Pairing of 13 active electrons in shells of a cubic grain: quasi-spin bounds

Above nine frozen levels, the model keeps three levels at ε = 0, 1, 3 (in model units), with room for 6, 3, 3 time-reversed pairs. Of the 13 electrons, one in level 3 stays unpaired (seniority 1), and its fixed energy 3 is left out. With p_j pairs in level j, and S₊ = Σ S_j₊ creating a pair in any state,
H = 2 p₂ + 6 p₃ − G S₊S₋, G = 1.5.
Bound the lowest energy E in this sector.

Bounds are rounded outwards (lower ones down, upper ones up), and the terms that go into them to the safe side. Gaps come from the printed numbers, unless stated otherwise.

Blocking leaves Ω = 6, 3, 2 places for 6 pairs. The levels are quasi-spins 3, 3/2, 1, with S_j₊S_j₋ = p_j(Ω_j − p_j + 1). The Fermi sea p = (6, 0, 0) gives E ≤ 0 − 1.5·(6·1) = −9. The total quasi-spin is ≤ 11/2, so its Casimir gives S₊S₋ ≤ 6·6 = 36 and E ≥ 0 − 1.5·36 = −54. The state φ that attains 36 fills each level to 6/11, and has energy (6/11)·18 − 54 ≤ −44.1.

Cauchy–Schwarz. Here the hole ordering S₊S₋ = S₋S₊ + 1 does better. With weights w = 0.48, 0.3, 0.22 of sum 1, S₋S₊ ≤ Σ S_j₋S_j₊/w_j, so H ≥ Σ f_j(p_j) − 1.5 with convex f_j:
f₁ = −(1.5/0.48)(p + 1)(6 − p), increments −12.5, −6.3, 0, 6.3, 12.5, 18.8
f₂ = 2 p − (1.5/0.3)(p + 1)(3 − p), increments −3.0, 7.0, 17.0
f₃ = 6 p − (1.5/0.22)(p + 1)(2 − p), increments 6.0, 19.6
The 6 smallest increments end at 6.3 (next: 7.0) and give p = (4, 1, 1), so E ≥ −31.25 − 18 − 7.64 − 1.5 ≥ −58.4.

Pair vibrations (RPA). Close the lowest level, with six pairs and energy 0. Let b = S_j₋/√Ω_j above and S_j₊/√Ω_j below. Then b†b is at most the number of excitations and [b, b†] ≤ 1, so Bogoliubov's sum of squares for true bosons, if stable, still bounds H from below. Give the bosons the coupling 0.1, and bound the other 1.4 of G by the Casimir. The modes solve
6/z + 3/(2 − z) + 2/(6 − z) = 1/0.1.
At z = 0.86 the left side is at most 6.977 + 2.632 + 0.390 < 1/0.1, so this chemical potential is stable, and the root below that is ≤ 0.86. Its shift from the closed level gives the zero-point energy, so E ≥ 0 − (0.86 − 0) − 1.4·36 ≥ −51.3.

Barta. No off-diagonal element of H is positive, so E is at least the least local energy Hψ/ψ of any ψ > 0. With the amplitude Π x_j^p_j on each placement of the 6 pairs, Hψ/ψ = Σ 2ε_j p_j − G[6 + (Σ p_j/x_j)(Σ (Ω_j − p_j) x_j)]. For x = 1, 0.879, 0.704, the five lowest of the 12 fillings p and the highest are
(6, 0, 0): 0 − 1.5·(6 + 6·4.045) ≥ −45.405
(1, 3, 2): 18 − 1.5·(6 + 7.2539·5) ≥ −45.405
(3, 3, 0): 6 − 1.5·(6 + 6.413·4.408) ≥ −45.403
(5, 1, 0): 2 − 1.5·(6 + 6.1377·4.166) ≥ −45.355
(4, 2, 0): 4 − 1.5·(6 + 6.2754·4.287) ≥ −45.354
(4, 0, 2): 12 − 1.5·(6 + 6.84091·4.637) ≥ −44.582
So E ≥ −45.405.

Two-level pieces. Write H as a sum of two pieces, each with one step of the spectrum and a share of G, so that E is at least the sum of their minima. With q pairs above level k, a piece is tridiagonal in q, for two quasi-spins that Perron–Frobenius makes maximal.
k | piece | quasi-spins | q | lowest ≥
1 | 2 q − 0.6 S₊S₋ | 3, 5/2 | 0 to 5 | −16.598
2 | 4 q − 0.9 S₊S₋ | 9/2, 1 | 0 to 2 | −28.761
Piece 1 has diagonal (−3.6, −7, −8, −6.6, −2.8, 3.4) and off-diagonal −0.6·(√30, √80, √108, √96, √50). Shifted by 16.598, its pivots are 13.0, 8.77, 5.31, 2.68, 0.903, 0.062 > 0.
Piece 2 has diagonal (−21.6, −20.3, −15.4) and off-diagonal −0.9·(√48, √50). Shifted by 28.761, its pivots are 7.16, 3.03, 0.0017 > 0.
Summing both, E ≥ −45.359.

The projected BCS state (S₁₊ + 0.89 S₂₊ + 0.69 S₃₊)⁶|blocked⟩/6! has a squared norm of about 157, the t⁶ coefficient of (1 + t)⁶ (1 + 0.7921 t)³ (1 + 0.4761 t)². It has ⟨p⟩ ≈ 3.60, 1.61, 0.795 and, from unrounded values, Σ 2ε_j⟨p_j⟩ ≤ 7.9905 and ⟨S₊S₋⟩ ≥ 35.38509, so E ≤ 7.9905 − 1.5·35.38509 ≤ −45.087. Barta's least and greatest local energies Hψ/ψ for a converged ψ > 0 (12 components, 10 ms) give −45.089 ≤ E ≤ −45.088, with ⟨p⟩ ≈ 3.60, 1.60, 0.802. That upper bound is a gain of 36.088 on the sea, of which this projected state misses 0.0028%.

The column G = 1.5 gives the gap from each lower bound above to −45.088, as a share of that gain. The other two use their own gains, and retuned, unrounded bounds.
method | G = 0.375 | G = 1.5 | G = 6 | time
Casimir | 141% | 25% | 5.6% | <1 ms
Cauchy–Schwarz | 46% | 37% | 31% | 30 ms
bosons | 80% | 17% | 4.0% | 40 ms
Barta | 14% | 0.88% | 0.052% | 30 ms
two-level pieces | 17% | 0.75% | 0.040% | 8 ms